Covering a molecule with small reduced density matrices: 8 electrons in 7 orbitals of thioformaldehyde with its C–H4 bond stretched to 1.70 Å

Thioformaldehyde (CH₂S, SMILES C=S), with its C–H4 bond stretched from 1.08 to 1.70 Å. It lies in the xy plane. Bond lengths in Å: C–S 1.61. We keep 8 electrons in 7 localized RHF/def2-SVP orbitals, and freeze the other 16. Filled in the mean field: 1 = σ(C–S), 2 = σ(C–H4), 3 = πz(C–S), 4 = p(S). Empty: 5 = πz*(C–S), 6 = σ*(C–H4), 7 = σ*(C–S).

H = Σ h_pq E_pq + ½ Σ (pq|rs)(E_pq E_rs − δ_qr E_ps), where E_pq = a_p†a_q + b_p†b_q, and a and b annihilate up and down electrons. Our bounds are for this finite model, defined by these rounded integrals, with h_pq = h_qp, (pq|rs) = (qp|rs) = (rs|pq) and all others zero. Repulsion integrals under 12 were replaced by their mean field. All energies are in millihartree.
h11 = −3945, h22 = −2766, h33 = −3002, h44 = −2811, h55 = −2846, h66 = −2469, h77 = −2770, h12 = −89, h14 = −23, h16 = −36, h17 = −113, h24 = −181, h26 = −444, h27 = −102, h35 = −130, h46 = −5, h67 = −51
(11|11) = 699, (11|22) = 352, (11|33) = 461, (11|44) = 410, (11|55) = 461, (11|66) = 374, (11|77) = 568, (22|22) = 522, (22|33) = 291, (22|44) = 233, (22|55) = 346, (22|66) = 505, (22|77) = 326, (33|33) = 410, (33|44) = 367, (33|55) = 406, (33|66) = 301, (33|77) = 423, (44|44) = 459, (44|55) = 338, (44|66) = 248, (44|77) = 400, (55|55) = 455, (55|66) = 360, (55|77) = 438, (66|66) = 526, (66|77) = 349, (77|77) = 522
(12|12) = 16, (13|13) = 55, (14|14) = 30, (15|15) = 23, (16|16) = 18, (17|17) = 120, (25|25) = 19, (26|26) = 157, (27|27) = 14, (34|34) = 17, (35|35) = 120, (37|37) = 25, (46|46) = 23, (47|47) = 24, (56|56) = 17, (57|57) = 31, (67|67) = 19
(11|16) = −15, (11|17) = 59, (11|24) = 37, (11|26) = 114, (11|27) = 23, (11|35) = 47, (22|12) = 26, (22|14) = 14, (22|16) = 26, (22|17) = 73, (22|35) = 91, (22|46) = 53, (33|24) = 21, (33|26) = 75, (33|27) = 14, (33|46) = −12, (44|17) = −56, (44|24) = 14, (44|26) = 41, (44|27) = 20, (44|35) = −65, (44|46) = −46, (55|17) = 55, (55|24) = 23, (55|26) = 107, (55|35) = 59, (66|12) = 20, (66|16) = 20, (66|17) = 81, (66|35) = 91, (66|46) = 54, (77|17) = 39, (77|24) = 28, (77|26) = 104, (77|27) = 17, (77|35) = 22
(12|14) = 14, (12|16) = 15, (12|17) = 13, (12|35) = 13, (12|67) = 12, (13|15) = 16, (13|25) = 13, (13|57) = 36, (14|47) = −20, (14|67) = 13, (15|37) = 19, (15|57) = 14, (16|67) = 14, (17|26) = 44, (17|35) = 90, (17|46) = 31, (23|25) = 12, (24|26) = 30, (25|56) = 16, (26|35) = 44, (27|67) = 13, (34|45) = −12, (35|46) = 35

We want to raise a lower bound on the energy E of the lowest singlet by treating small clusters of orbitals exactly. Which clusters should they be, and how much does it matter that they agree where they overlap? The variational 2-RDM (two-electron reduced density matrix) lower bound, or bootstrap, is a semidefinite program. Its unknowns are the one- and two-body moments (expectation values), and it minimizes ⟨H⟩ under conditions that the true state meets. The moments that it finds, the minimizer, need not be those of any state. They can be taken real, and averaged over spin rotations and the changes of orbitals' signs that leave H unchanged. We start with the sum rules ⟨N⟩ = 8, ⟨E_pq N⟩ = 8⟨E_pq⟩ and ⟨S²⟩ = 0, and with ⟨O†O⟩ ≥ 0 for every O that removes two electrons (the P condition), adds two (Q) or moves one (G). At each step we try several further conditions, and keep the cheapest that gains at least nine tenths as much as the best.

For orbital 1, say, n1 = E11, m1 = 2 − n1, S1 is its spin, and z1, s1 and d1 project on zero, single and double occupation. A configuration lists the number of electrons in each orbital. The upper bound comes from a trial state, here the lowest singlet eigenvector, at −14830.892. Its main configurations, with their weights rounded down, are 2222000 90.0%, 2022020 3.5%, 2202200 3.3%, 1212101 0.81%, 2211110 0.47%, 0222002 0.25%. Numbers are computed in floating point unless they are called proved. Proved bounds are rounded outwards. Unproved energies and gains can be off by 1 in their last digit, as we round them so that they add up. Working uses the printed numbers, an expectation value given without working uses the unrounded moments, and a 0 may be a small number rounded.

Step 1. P, Q and G give −14838.149, which leaves a gap of 7.257. We show a few of the moments, rounded, in units of 10⁻⁴. We mostly pick ones that differ a lot from the trial state's, or that a test below depends on.
moment | meaning | trial state | minimizer
d7 | σ*(C–S) doubly occupied | 38 | 69
n5 | electrons in πz*(C–S) | 914 | 1215
m2n6 | holes in σ(C–H4) times electrons in σ*(C–H4) | 1594 | 1738
m4n6 | holes in p(S) times electrons in σ*(C–H4) | 143 | 344
S4·S5 | spin correlation of p(S) and πz*(C–S) | −1 | −82
S5·S7 | spin correlation of πz*(C–S) and σ*(C–S) | −39 | −63
E63E54 | electrons from πz(C–S) to σ*(C–H4) and from p(S) to πz*(C–S) | 696 | 1155
Against the trial state, the minimizer changes the terms of H that move no electrons by +11.37. Among the others, it saves most on moving two electrons from πz(C–S) and p(S) to πz*(C–S) and σ*(C–H4) (−2.42), then a pair from πz(C–S) to πz*(C–S) (−2.34), then a pair from σ(C–S) to σ*(C–S) (−2.31).
With K = n5 + n6 + n7 electrons excited, ⟨K(K − 1)⟩/⟨K⟩ would be 1 for double excitations alone. It is 1.11 in the trial state and 1.59 in the minimizer, whose excitations come in larger bunches.

Erdahl's T1 condition is ⟨O†O + OO†⟩ ≥ 0 for any sum O of products of three annihilators. The three-body terms cancel. T2 is like T1, but for products of a creator followed by two annihilators. The negative eigenvalues of the whole T1 matrix, over spin orbitals, add up to −2269 in those units, with most weight on products of the orbitals 236 (11%), 256 (9%), 246 (6%) and 126 (6%). Those of T2 add up to −11481, led by 5†26 (5%), 3†26 (4%), 2†26 (3%) and 6†26 (3%).

To find the numbered tests, we scan thousands of simple inequalities at the minimizer, and pick a few that it breaks, favouring short ones with a large estimated gain.

(1) The spin of σ*(C–S) can't pair fully with σ(C–S) and πz*(C–S) at once. They have spin j ≤ 1, and its product with a spin ½ is at least −(j + 1)/2. So S7·(S1 + S5) ≥ −s7.
⟨s7 + S1·S7 + S5·S7⟩ = 110 + (−67) + (−63) = −20, which is impossible. The trial state gives 11.3.

(2) An odd number of electrons in σ(C–H4), p(S) and σ*(C–H4) leaves a net spin. With Y = m2 + m4 − n6 − 1 and T = S2 + S4 + S6, Y + 2Tz is odd, so its square is at least 1, and averaging over rotations gives 3Y² + 4T² ≥ 3.
⟨Y²⟩ = ⟨1 − m2 − m4 + 3 n6 + 2 z2 + 2 z4 + 2 d6 + 2 m2m4 − 2 m2n6 − 2 m4n6⟩ = 10000 − 890 − 277 + 3(953) + 2(424) + 2(43) + 2(437) + 2(222) − 2(1738) − 2(344) = 9780
⟨T²⟩ = ⟨¾ s2 + ¾ s4 + ¾ s6 + 2 S2·S4 + 2 S2·S6 + 2 S4·S6⟩ = ¾(41) + ¾(190) + ¾(78) + 2(−11) + 2(−14) + 2(−56) ≈ 70
⟨3Y² + 4T² − 3⟩ = 3(9780) + 4(70) − 30000 = −380, which is impossible. The trial state gives 40.

We can ask that a few orbitals have a positive reduced density matrix, with only the electron numbers and spins that the other orbitals can complete. Its higher moments are new unknowns, shared with any other condition on those orbitals.
A condition's cost is its number of Lagrange multipliers: one for an equation or inequality, and r(r + 1)/2 for each spin block with r rows, which makes 3724 for P, Q and G. Its least eigenvalue is that of its matrix at the current minimizer, in the moments' units, with a row for each distinct product of operators. Its gain is the rise in the bound when we add it and solve again. A density matrix has a row for each allowed state. Higher moments are chosen to make the least eigenvalue as large as possible, even where kept conditions share them.
We rank the small sets of orbitals by an estimate of their gain, and try the leading ones and a few others. Once we have kept two sets of four orbitals, we rank only sets of three, and try a set of four only if a test points to it or it was a runner-up in the last step.
condition | cost | least eigenvalue | gain
density matrix of {1,4,7} | 105 | −1.2 | 0.151
density matrix of {1,5,7} | 105 | −1.1 | 0.262
density matrix of {2,3,6} | 105 | −4.5 | 0.516
density matrix of {2,4,6} | 105 | −3.9 | 0.876
density matrix of {2,5,6} | 105 | −5.6 | 0.795
density matrix of {2,3,4,6} | 902 | −1.8 | 1.640
density matrix of {2,4,5,6} | 902 | −2.4 | 1.917
We keep the density matrix of {2,4,5,6}, and the gap falls to 5.340.

T2′ extends T2 by letting each of its two squares add its own single annihilators, on any of the same orbitals, to O. Braces limit O to some orbitals. Doublet or quartet limits O to that spin. An independent density matrix keeps its higher moments to itself, which matters only if it has two or more orbitals in common with another. Three-positivity is ⟨O†O⟩ ≥ 0 for every O with terms of degree one and three, with the three-body moments as new unknowns.
How much of that density matrix was needed? Each of these follows from it, and is tried in its place.
condition | cost | least eigenvalue | gain | part of its gain
T1 on {2,4,5,6} | 220 | −63 | 0.901 | 47%
quartet T2 on {2,4,5,6} | 300 | −53 | 0.780 | 41%
density matrices of {2,4,5}, {2,4,6}, {2,5,6} and {4,5,6} | 420 | −5.6 | 1.538 | 80%
independent density matrices of {2,4,5}, {2,4,6}, {2,5,6} and {4,5,6} | 420 | – | 1.423 | 74%
T2′ on {2,4,5,6} | 2928 | −123 | 1.429 | 75%
T1 on {2,4,5,6} plus T2′ on {2,4,5,6} | 3148 | – | 1.444 | 75%
three-positivity on {2,4,5,6} | 5732 | −81 | 1.780 | 93%

Step 2.
moment | meaning | trial state | minimizer
d7 | σ*(C–S) doubly occupied | 38 | 63
m4 | holes in p(S) | 115 | 206
n5 | electrons in πz*(C–S) | 914 | 1096
S3·S7 | spin correlation of πz(C–S) and σ*(C–S) | 21 | 36
E71² | a pair from σ(C–S) to σ*(C–S) | −1089 | −1268
⟨K(K − 1)⟩/⟨K⟩ is 1.33, against 1.11 in the trial state.

(3) W = 2 S1·S7 + S5·S7 vanishes unless σ*(C–S) has an unpaired electron. If only orbital 1 has one too, W ≥ −3/2, and if only 5 has, W ≥ −¾. If both have, W is ¾ in the quartet and −¾ ± ½√3 in the doublets. So, rounding down, W ≥ −(13/8) s7.
⟨(13/8) s7 + 2 S1·S7 + S5·S7⟩ = (13/8)(105) + 2(−66) + (−65) ≈ −26.4, which is impossible. The trial state gives 17.2.

(4) The spin of πz(C–S) can couple to σ*(C–S) only while that holds one electron, and S3·S7 is −¾ in a singlet and ¼ in a triplet. So S3·S7 ≤ ¼ s7.
⟨¼ s7 − S3·S7⟩ = ¼(105) − 36 = −9.75, which is impossible. The trial state gives 8.4.

condition | cost | least eigenvalue | gain if independent | gain
density matrix of {3,7} | 15 | −4.7 | – | 0.031
density matrix of {1,2,7} | 105 | −1.5 | – | 0.205
density matrix of {1,4,5} | 105 | −0.89 | 0.010 | 0.016
density matrix of {1,5,7} | 105 | −1.0 | – | 0.282
density matrix of {1,6,7} | 105 | −1.6 | – | 0.206
density matrix of {1,2,6,7} | 902 | −0.95 | 0.899 | 0.909
density matrix of {1,3,5,7} | 902 | −0.68 | – | 0.850
We keep the density matrix of {1,2,6,7}, and the gap falls to 4.431.

Step 3.
moment | meaning | trial state | minimizer
d7 | σ*(C–S) doubly occupied | 38 | 57
m4 | holes in p(S) | 115 | 190
n5 | electrons in πz*(C–S) | 914 | 1062
S3·S7 | spin correlation of πz(C–S) and σ*(C–S) | 21 | 38
E53² | a pair from πz(C–S) to πz*(C–S) | −3637 | −3790

The negative eigenvalues of T1 add up to −892, led by 256 (8%), 236 (7%), 157 (7%) and 457 (6%). Those of T2 add up to −4757, led by 5†37 (3%), 2†23 (2%), 3†35 (2%) and 2†25 (2%).

(5) W = 3 S1·S7 − 5 S3·S7 vanishes unless σ*(C–S) has an unpaired electron. If only orbital 1 has one too, W ≥ −9/4, and if only 3 has, W ≥ −5/4. If both have, W is −½ in the quartet and −3 or 4 in the doublets. So W ≥ −3 s7.
⟨3 s7 + 3 S1·S7 − 5 S3·S7⟩ = 3(116) + 3(−71) − 5(38) = −55, which is impossible. The trial state gives 45.

condition | cost | least eigenvalue | gain if independent | gain
density matrix of {1,2,3} | 105 | 0.91 | 0.000 | 0.000
density matrix of {1,3,7} | 105 | −1.4 | 0.068 | 0.179
density matrix of {1,4,7} | 105 | −0.82 | 0.096 | 0.200
density matrix of {1,5,7} | 105 | −0.58 | 0.151 | 0.292
density matrix of {1,3,5,7} | 902 | −0.58 | 0.587 | 1.085
The last addition has raised the gain of the density matrix of {1,3,5,7} from 0.850 to 1.085. We keep the density matrix of {1,3,5,7}, and the gap falls to 3.346.

In one more step we solve with 3 conditions, but the one that we would keep narrows the gap by under 1%. We stop without it.

These three additions cost 2706. Leaving out each addition in turn would lose 1.436, 1.144 and 1.085. For comparison, P, Q and G would leave 4.743 with the density matrices of all triples at a cost of 3675, or 2.931 with all of T1 at a cost of 6958, or 0.346 with all of T2′ at a cost of 74781.

For the conditions that we kept, the Lagrange multipliers write H as a constant plus terms with nonnegative expectation values (a sum-of-squares certificate, too long to print). Rounding them and the trial state, checking in exact arithmetic and rounding the result outwards proves −14834.239 ≤ E ≤ −14830.891.
Evaluating the certificate in the trial state shows where the remaining gap is, rounded so as to add up: 0.168 in P, 0.559 in Q, 1.735 in G, 0.273 in the density matrix of {2,4,5,6}, 0.382 in the density matrix of {1,2,6,7} and 0.229 in the density matrix of {1,3,5,7}.